Bounds on the strength of the ¹A₁ → ¹B₁ line of GeF₂

GeF₂ lies in the yz plane, with z pointing from Ge along the bisector of its two equal bonds. It has Ge–F = 1.76 Å and ∠FGeF = 97°. Ĥ is the Coulomb Hamiltonian of 16 electrons (34 more are frozen) in 11 orbitals: 5b₂² 10a₁² 6b₂² 11a₁² 4b₁² 2a₂² 7b₂² 12a₁² of Hartree–Fock (RHF) in cc-pVDZ, and the 3 virtual combinations closest to the STO-3G space. Its rounded integrals define a finite-basis problem, not the continuum one. Energies are in mEh, with totals counted from E(RHF) = −2274.289 Eh. The Fock levels are 5b₂ −1525 (88% on F), 10a₁ −749 (66% on F), 6b₂ −652 (87% on F), 11a₁ −640 (93% on F), 4b₁ −631 (91% on F), 2a₂ −607 (100% on F), 7b₂ −597 (100% on F), 12a₁ −433 (75% on Ge), 5b₁ 89 (91% on Ge), 8b₂ 285 (82% on Ge) and 13a₁ 342 (75% on Ge). Percentages are uncertified weights of orbitals on sets of like atoms and, below, of vectors in excitations i → a of the RHF determinant (only the largest are listed). The active orbitals are then relaxed to minimize the mean energy of the two states below (CASSCF), and keep their names.

ψ₀ is the lowest of 2351 ¹A₁ states and ψ₁ the lowest of 2224 ¹B₁ states (in C₂v), ω above it. Bound T = |⟨ψ₁|Σx|ψ₀⟩|, with the sum over electrons, in bohr, and this component's oscillator strength f = ⅔ωT² (ω in Eh), given sharp floors under the next level of each symmetry. The trial pairs φ₀, φ₁ start from the determinant with RHF's occupations and its best combination of single excitations (rank 0/1), and are improved by configuration interaction up to the given excitation ranks. Bounds are rounded outwards. Widths are taken from the printed bounds; other table entries, intermediate steps and diagnostics use unrounded values.

As an exception, the bounds on f come from the printed ones on T and ω. The sines s₀ and s₁ and the margin e are rounded up, and the percentage after “at least” down.

ψ₁ is 89% 12a₁ → 5b₁. The second levels, rounded down and proved by untimed Cholesky factorizations, are β = 278 for ¹A₁ (85% 4b₁ → 5b₁) and 264 for ¹B₁ (87% 11a₁ → 5b₁). Filling the highest eigenvalues of x in these orbitals, 1.32, 0.59, 0.09, 0, 0, 0, 0 and 0, with 16 electrons gives ‖Σx‖ ≤ 4.1.

A trial state with mean energy E and spread σ is within an angle tan θ ≤ σ/(β − E) of its target; call the resulting sines s₀ and s₁. Let t = |⟨φ₁|Σx|φ₀⟩|, and let Δ_j = √(‖Σx φ_j‖² − t²) be the size of whatever else the operator makes of φ_j. Splitting each ψ along and across its φ, Cauchy–Schwarz puts T within e = s₁Δ₀ + s₀Δ₁ + s₀s₁‖Σx‖ of t cos θ₀ cos θ₁.

At rank 4/5, tan θ₀ ≤ 14.41/(278 + 58.420) and tan θ₁ ≤ 4.837/(264 − 145.413), so s₀ = 0.0429 and s₁ = 0.0408. There t = 1.001, Δ₀ = 1.21 (77% 10a₁ → 5b₁ and 8.6% 11a₁ → 5b₁) and Δ₁ = 1.61 (78% 12a₁² → 5b₁² and 9.4% 10a₁ 12a₁ → 5b₁²). So e = 0.0408×1.21 + 0.0429×1.61 + 0.0429×0.0408×4.1 ≈ 0.126, and T lies between 0.9983×1.001 − e and 1.001 + e, in [0.87, 1.13]. Temple's corrections σ²/(β − E) are 0.617 and 0.197, which put ω in [203.63, 204.46] about E₁ − E₀ = 203.833.
trial pair | dimensions | ms | t | Δ₀ | Δ₁ | s₀ | s₁ | T | ω | f
rank 0/1 | 1/5 | 0.4 | 1.285 | 1.24 | 1.61 | 0.771 | 0.994 | [0, 7.0] | [−2829, 607] | ≤ 20
rank 2/3 | 94/424 | 12 | 1.024 | 1.22 | 1.60 | 0.309 | 0.564 | [0, 3.0] | [147, 237] | [0, 1.5]
rank 3/4 | 445/1194 | 190 | 1.013 | 1.22 | 1.60 | 0.183 | 0.254 | [0.1, 1.9] | [194, 215] | [0, 0.52]
rank 4/5 | 1269/1944 | 1200 | 1.001 | 1.21 | 1.61 | 0.0429 | 0.0408 | [0.87, 1.13] | [203.63, 204.46] | [0.102, 0.175]
rank 5/6 | 2031/2224 | 2500 | 1.001 | 1.21 | 1.61 | 0.0121 | <10⁻⁷ | [0.981, 1.021] | [203.871, 203.921] | [0.130, 0.142]

At rank 4/5, 55% of e comes from the lower state's angle alone; the upper state is 119 below its β, and the lower one 336. At rank 5/6, where one trial state is all but exact, T's interval, of first order in the errors, is 4.0% of its middle wide, while ω's, of second order, is 0.025%. This space has no diffuse or outer correlating orbitals, so the real line can lie far from the model's. The starting pair gives f = 0.237, at least 66% too high.

Varying Ge–F, with new orbitals, rank 5/6 gives (omitting any geometry where the exact T or ω is too small, or ψ₁ is far from the starting φ₁):
Ge–F | upper state | s₀ | s₁ | T | ω
1.76 Å | 89% 12a₁ → 5b₁ | 0.0121 | <10⁻⁷ | [0.981, 1.021] | [203.871, 203.921]
2.10 Å | 74% 12a₁ → 5b₁ | 0.0343 | <10⁻⁷ | [0.439, 0.537] | [147.74, 147.98]
2.40 Å | 56% 12a₁ → 5b₁ and 21% 11a₁ → 5b₁ | 0.0969 | <10⁻⁷ | [0.06, 0.33] | [87.7, 88.8]

So T falls at each step from 1.76 Å to 2.40 Å. The energy ω falls at each step from 1.76 Å to 2.40 Å.